The saturation field of the spin-½ Heisenberg J₁–J₂ chain with four-spin exchange

Each site n ∈ ℤ has a spin Sₙ of length ½ (ħ = 1), and

H = H₀ − h Sᶻ_total, with H₀ = Σₙ [Sₙ·Sₙ₊₁ + 0.5 Sₙ·Sₙ₊₂ − 4 (Sₙ·Sₙ₊₁)(Sₙ₊₂·Sₙ₊₃)].

Bracket h_sat, the least h at which the polarized state is a ground state.

Bounds, and their ratios to the one-magnon threshold h₁, are rounded outwards (lower ones down, upper ones up). Those ratios and the excesses come from the printed numbers.

The polarized state has ⟨H₀⟩ = 1/4 + 0.5 × 1/4 − 4 × 1/16 = 0.125 per site. A magnon (one spin lowered by a step) of momentum k costs h + T(k), with T(k) = 0.5 − cos k + 0.5 cos 2k.

With u = cos k, h + T = h + u² − u. This is h at k = 0 and h + 2 at k = π. Over all k, the largest root in h occurs at cos k = 1/2. Below it a magnon lowers the energy, so h_sat ≥ h₁ = 0.25, where h + T = (u − 0.5)².

N magnons that change H₀ by E prove h_sat ≥ −E/N. On Bloch sums of the magnon pairs S₁S₂, S₁S₃, S₁S₄ and S₁S₅ with momentum 0, H₀ changes by [[−0.5, 1, −0.5, 0], [1, −2.5, 1, 0.5], [−0.5, 1, 0, −1], [0, 0.5, −1, 1]], with lowest level at most −3.4270, so h_sat ≥ 1.7135, above h₁. Each row below limits the span from the first magnon to the last, in sites, which cramps the larger N.

N | greatest span | states | momentum | mean span | h_sat ≥ | above h₁?
2 | 48 | 48 | 0 | 2.1 | 1.7144 | yes
3 | 24 | 276 | π | 4.0 | 2.1881 | yes
4 | 16 | 560 | 0 | 6.2 | 2.4774 | yes
5 | 12 | 495 | π | 8.3 | 2.6530 | yes
6 | 12 | 792 | 0 | 10.3 | 2.7644 | yes

The six magnons favour S₁S₃S₅S₇S₉S₁₁ (6.4%), S₁S₃S₅S₇S₁₀S₁₂ (3.2%) and S₁S₃S₆S₈S₁₀S₁₂ (3.2%), with the rest spread over other configurations. A matrix-product state of bond dimension 16 has ⟨H₀⟩ ≤ −1.46954 and ⟨Sᶻ⟩ ≥ 0.02709 per site, which gives h_sat ≥ (0.125 + 1.46954)/(0.5 − 0.02709) ≥ 3.3717.

From above, H is the sum of the translates of

K = (1/3) (S₁·S₂ + S₂·S₃ + S₃·S₄) + (1/4) (S₁·S₃ + S₂·S₄) − 4 (S₁·S₂)(S₃·S₄) − h[(1/4) (Sᶻ₁ + Sᶻ₂ + Sᶻ₃ + Sᶻ₄)],

whose polarized state lies below all its states with 1, 2, 3 and 4 magnons beyond h ≈ 1.784, 5.755, 0.595 and 0.000, so h_sat ≤ 5.755. Longer runs of sites, and added terms that cancel between translates, give these upper bounds:

cluster | equal shares | best terms added | excess over 3.3717 | time
S₁…S₄ | 5.755 | 4.50001 | 33% | 0.06 s
S₁…S₅ | 4.684 | 3.833 | 14% | 0.09 s
S₁…S₆ | 4.23801 | 3.752 | 11% | 0.1 s
S₁…S₇ | 4.139 | 3.553 | 5.4% | 0.3 s
S₁…S₈ | 3.876 | 3.514 | 4.2% | 2 s

So 3.3717 ≤ h_sat ≤ 3.514, which is 13.4 to 14.1 times h₁. The lower bound comes from the matrix-product state, and the upper from the row S₁…S₈, by separate certificates that are not printed.